A four-state model of the C4–N5 π bond order in furazan, bounded by hand

Furazan, C₂H₂N₂O, is the planar ring O–N–CH–CH–N, numbered 1 to 5 in that order. The ring atoms lie on a circle in the yz plane, with z pointing from its centre to O1 and numbers increasing from +z towards +y, and outside bonds are radial. Its bonds, and their symmetric copies, are O1–N2 = 1.36, N2–C3 = 1.30, C3–C4 = 1.44 and C–H = 1.09 Å. Take the Coulomb Hamiltonian Ĥ of 6 π electrons (30 more are frozen) in 5 orbitals: π₁² π₂² π₃² of Hartree–Fock (RHF) in cc-pVDZ, and the 2 virtual π combinations closest to the STO-3G space. A is the C4–N5 π bond order, ½(u†v + v†u) summed over spin, for their atomic p_x orbitals u and v, averaged over its C₂v images. Atomic orbitals are the valence STO-3G functions, projected on the active orbitals and Löwdin-orthogonalized.

Keep only the RHF determinant Φ and the normalized parts π₃² → π₄² of ĤΦ, π₂ → π₄ of AΦ and π₂ π₃ → π₄ π₅ of ĤΦ. In that order, rounding defines a finite model. With rows separated by semicolons, the energy above Φ's, in 0.01 Eh, is
H = [0, 10, 0, 11; 10, 64, −5, −12; 0, −5, 42, 6; 11, −12, 6, 89],
and A = 0.8579 + 0.01B, with
B = [0, 0, 16, 0; 0, −86, 0, 0; 16, 0, −31, −15; 0, 0, −15, −75].
Enclose ⟨B⟩ in the lowest eigenvector ψ of H, whose eigenvalue is E₀. Bounds are rounded outwards.

The bounds on s² and 2sΔ, and the second proof's energy U, are rounded up before they are used. Widths and the percentage come from the printed numbers.

Without its first row and column, H has Gershgorin discs that start at 64 − 5 − 12 = 47, 42 − 5 − 6 = 31 and 89 − 12 − 6 = 71. By interlacing, its second eigenvalue is at least β = 31. The discs of B give −90 ≤ B ≤ 16. A trial vector with mean energy U and variance σ² is within an angle of ψ whose sine s obeys s² ≤ σ²/(σ² + (β − U)²). If B has mean b and variance Δ² in it, splitting ψ along and across it gives b − 2sΔ − s²(b + 90) ≤ ⟨B⟩ ≤ b + 2sΔ + s²(16 − b).

Φ itself has U = b = 0, σ² = 10² + 11² = 221 and Δ² = 16² = 256. So s² ≤ 221/(221 + 31²) ≈ 0.187, 2sΔ ≤ 13.9, and ⟨B⟩ lies in [−31, 17].

First-order perturbation theory gives (1, −10/64, 0/42, −11/89), and 20 times that rounds to v = (20, −3, 0, −2). Then v·v = 413, Hv = (−52, 32, 3, 78) and Bv = (0, 258, 350, 150), so U = −1292/413 ≈ −3.1283, σ² = 9821/413 − U² ≈ 13.993, b = −1074/413 ≈ −2.600 and Δ² = 211564/413 − b² ≈ 505.5. So s² ≤ 13.993/(13.993 + 34.128²) ≈ 0.0119, 2sΔ ≤ 4.91, and ⟨B⟩ lies in [−9, 3].

Correcting each entry but the first by its residual over H_ii − U gives (20, −3 − 22.6/67.1, −3/45.1, −2 − 71.7/92.1), and 5 times that rounds to v = (100, −17, 0, −14). Then v·v = 10485, Hv = (−324, 80, 1, 58) and Bv = (0, 1462, 1810, 1050), so U = −34572/10485 ≈ −3.2972818, σ² = 114741/10485 − U² ≈ 0.071280, b = −39554/10485 ≈ −3.772 and Δ² = 6516044/10485 − b² ≈ 607.2. So s² ≤ 0.071280/(0.071280 + 34.297²) ≈ 6.06×10⁻⁵, 2sΔ ≤ 0.384, and ⟨B⟩ lies in [−4.17, −3.38].

A second proof needs no gap. If H + λB − L is positive, its mean in ψ gives λ⟨B⟩ ≥ L − E₀ ≥ L − U, with U = −3.2972 from the last v. Each L is just under the lowest eigenvalue of H + λB, found numerically, at the best of 12 round λ of each sign. For λ = 0.01 and L = −3.3389 that matrix is [3.3389, 10, 0.16, 11; 10, 66.4789, −5, −12; 0.16, −5, 45.0289, 5.85; 11, −12, 5.85, 91.5889]. Eliminating from the last row up, exactly but shown rounded, leaves [2.01778, 11.44122, −0.5426; 11.44122, 64.90666, −4.23353; −0.5426, −4.23353, 44.65525], then [2.01119, 11.38978; 11.38978, 64.5053], and finally 2.01119 − 11.38978²/64.5053 ≈ 8×10⁻⁵. All pivots are positive, so ⟨B⟩ ≥ (−3.3389 + 3.2972)/0.01 = −4.17.

For λ = −0.01 and L = −3.2604 that matrix is [3.2604, 10, −0.16, 11; 10, 68.1204, −5, −12; −0.16, −5, 45.5704, 6.15; 11, −12, 6.15, 93.0104]. Eliminating from the last row up, exactly but shown rounded, leaves [1.95947, 11.4192, −0.88734; 11.4192, 66.57219, −4.20654; −0.88734, −4.20654, 45.16375], then [1.94204, 11.33655; 11.33655, 66.18039], and finally 1.94204 − 11.33655²/66.18039 ≈ 0.0001. All pivots are positive, so ⟨B⟩ ≤ (−3.2604 + 3.2972)/(−0.01) = −3.68.

The second proof's interval is 1.6 times narrower than the first proof's best. Together they put ⟨B⟩ in [−4.17, −3.68], and this model's ⟨A⟩ in [0.8162, 0.8211]. Diagonalization (uncertified) gives E₀ = −3.2984, a second eigenvalue of 40.7 against β = 31, and ⟨B⟩ = −3.926, of whose size the width is 12%. With all ¹A₁ states of these orbitals, ⟨A⟩ would be 0.799; the bounds cover neither the truncation nor the rounding.